The curvature of the energy in N for the Bose–Hubbard model on a cube

The bonds ⟨ij⟩ are 1–2, 1–4, 1–5, 2–3, 2–6, 3–4, 3–7, 4–8, 5–6, 5–8, 6–7, 7–8. N bosons have H = −Σ t(bᵢ†bⱼ + bⱼ†bᵢ) + Σ U nᵢ(nᵢ − 1)/2. With E(N) the lowest eigenvalue, is G = E(N + 1) + E(N − 1) − 2E(N) positive?
  (a) N = 2; t = 1; U = 12
  (b) N = 2; t = 3; U = 4

Bounds are rounded outwards (lower ones down, upper ones up). Percentages come from the rounded numbers as printed.

(a) Take N = 1. Use the symmetric wavefunction ψ of the N positions, labelled by the sites' occupations. A hop from a site with n bosons then carries a factor n. No off-diagonal element is positive, so by Perron–Frobenius some ground state is nonnegative and has every symmetry. Up to the site permutations (1 2 3 7 8 5)(4 6), (1 3)(5 7) and (1 6)(4 7), the amplitudes (with their weights) are ψ₁ on 10000000 (8). The weight w counts the configurations that share an amplitude, times N!/Π nᵢ!. H is symmetric for the squared norm Σ wψ², and ⟨H⟩ = Σ wψ(Hψ)/Σ wψ². On the amplitudes, H acts as
  (Hψ)₁ = −3ψ₁
So E(1) = −3.

Take N = 2. The amplitudes (with their weights) are ψ₁ on 20000000 (8), ψ₂ on 11000000 (24), ψ₃ on 10100000 (24), ψ₄ on 10000010 (8). Now
  (Hψ)₁ = 12ψ₁ − 6ψ₂
  (Hψ)₂ = −2ψ₁ − 4ψ₃
  (Hψ)₃ = −4ψ₂ − 2ψ₄
  (Hψ)₄ = −6ψ₃
For any positive ψ, the lowest level is a weighted average of the entry-by-entry ratios Hψ/ψ, as the overlap of ψ with that nonnegative ground state shows. So the least ratio is a lower bound (Barta), while ⟨H⟩ is an upper bound. ψ = (10, 29, 35, 38) gives Hψ = (−54, −160, −192, −210), with ratios of about −5.4, −5.52, −5.49, −5.53. The least gives E(2) ≥ −105/19 ≥ −5.5264, and ⟨H⟩ = (−4320 − 111360 − 161280 − 63840)/(800 + 20184 + 29400 + 11552) ≤ −5.5024.

Take N = 3. The amplitudes (with their weights) are ψ₁ on 30000000 (8), ψ₂ on 21000000 (72), ψ₃ on 20100000 (72), ψ₄ on 20000010 (24), ψ₅ on 11100000 (144), ψ₆ on 11000010 (144), ψ₇ on 10100100 (48). Now
  (Hψ)₁ = 36ψ₁ − 9ψ₂
  (Hψ)₂ = −ψ₁ + 10ψ₂ − 2ψ₃ − 4ψ₅
  (Hψ)₃ = −2ψ₂ + 12ψ₃ − ψ₄ − 4ψ₅ − 2ψ₆
  (Hψ)₄ = −3ψ₃ + 12ψ₄ − 6ψ₆
  (Hψ)₅ = −2ψ₂ − 2ψ₃ − 2ψ₅ − 2ψ₆ − ψ₇
  (Hψ)₆ = −ψ₃ − ψ₄ − 2ψ₅ − 3ψ₆ − 2ψ₇
  (Hψ)₇ = −3ψ₅ − 6ψ₆
ψ = (2, 6, 8, 10, 20, 26, 29) gives Hψ = (18, −38, −58, −60, −149, −194, −216), with ratios of about 9, −6.33, −7.25, −6, −7.45, −7.46, −7.45. The least gives E(3) ≥ −97/13 ≥ −7.4616, and ⟨H⟩ = (288 − 16416 − 33408 − 14400 − 429120 − 726336 − 300672)/(32 + 2592 + 4608 + 2400 + 57600 + 97344 + 40368) ≤ −7.4169.

Hence G ≥ −7.4616 − 3 − 2·(−5.5024) = 0.5432 and G ≤ −7.4169 − 3 − 2·(−5.5264) = 0.6359, a range of 16% of the uncertified numerical value 0.585. So G > 0, and at any chemical potential μ strictly between −2.5024 and −1.9592, E − μN is lower at N = 2 than at 1 or 3.

(b) Take N = 1. Up to the site permutations (1 2 3 7 8 5)(4 6), (1 3)(5 7) and (1 6)(4 7), the amplitudes (with their weights) are ψ₁ on 10000000 (8). Now
  (Hψ)₁ = −9ψ₁
So E(1) = −9.

Take N = 2. The amplitudes (with their weights) are ψ₁ on 20000000 (8), ψ₂ on 11000000 (24), ψ₃ on 10100000 (24), ψ₄ on 10000010 (8). Now
  (Hψ)₁ = 4ψ₁ − 18ψ₂
  (Hψ)₂ = −6ψ₁ − 12ψ₃
  (Hψ)₃ = −12ψ₂ − 6ψ₄
  (Hψ)₄ = −18ψ₃
ψ = (30, 36, 38, 39) gives Hψ = (−528, −636, −666, −684), with ratios of about −17.6, −17.67, −17.53, −17.54. The least gives E(2) ≥ −53/3 ≥ −17.6667, and ⟨H⟩ = (−126720 − 549504 − 607392 − 213408)/(7200 + 31104 + 34656 + 12168) ≤ −17.5855.

Take N = 3. The amplitudes (with their weights) are ψ₁ on 30000000 (8), ψ₂ on 21000000 (72), ψ₃ on 20100000 (72), ψ₄ on 20000010 (24), ψ₅ on 11100000 (144), ψ₆ on 11000010 (144), ψ₇ on 10100100 (48). Now
  (Hψ)₁ = 12ψ₁ − 27ψ₂
  (Hψ)₂ = −3ψ₁ − 2ψ₂ − 6ψ₃ − 12ψ₅
  (Hψ)₃ = −6ψ₂ + 4ψ₃ − 3ψ₄ − 12ψ₅ − 6ψ₆
  (Hψ)₄ = −9ψ₃ + 4ψ₄ − 18ψ₆
  (Hψ)₅ = −6ψ₂ − 6ψ₃ − 6ψ₅ − 6ψ₆ − 3ψ₇
  (Hψ)₆ = −3ψ₃ − 3ψ₄ − 6ψ₅ − 9ψ₆ − 6ψ₇
  (Hψ)₇ = −9ψ₅ − 18ψ₆
ψ = (19, 26, 28, 29, 32, 34, 35) gives Hψ = (−474, −661, −719, −748, −825, −879, −900), with ratios of about −24.95, −25.42, −25.68, −25.79, −25.78, −25.85, −25.71. The least gives E(3) ≥ −879/34 ≥ −25.8530, and ⟨H⟩ = (−72048 − 1237392 − 1449504 − 520608 − 3801600 − 4303584 − 1512000)/(2888 + 48672 + 56448 + 20184 + 147456 + 166464 + 58800) ≤ −25.7465.

Hence G ≥ −25.853 − 9 − 2·(−17.5855) = 0.318 and G ≤ −25.7465 − 9 − 2·(−17.6667) = 0.5869, a range of 63% of the numerical value 0.424. So G > 0, and at any chemical potential μ strictly between −8.5855 and −8.2675, E − μN is lower at N = 2 than at 1 or 3.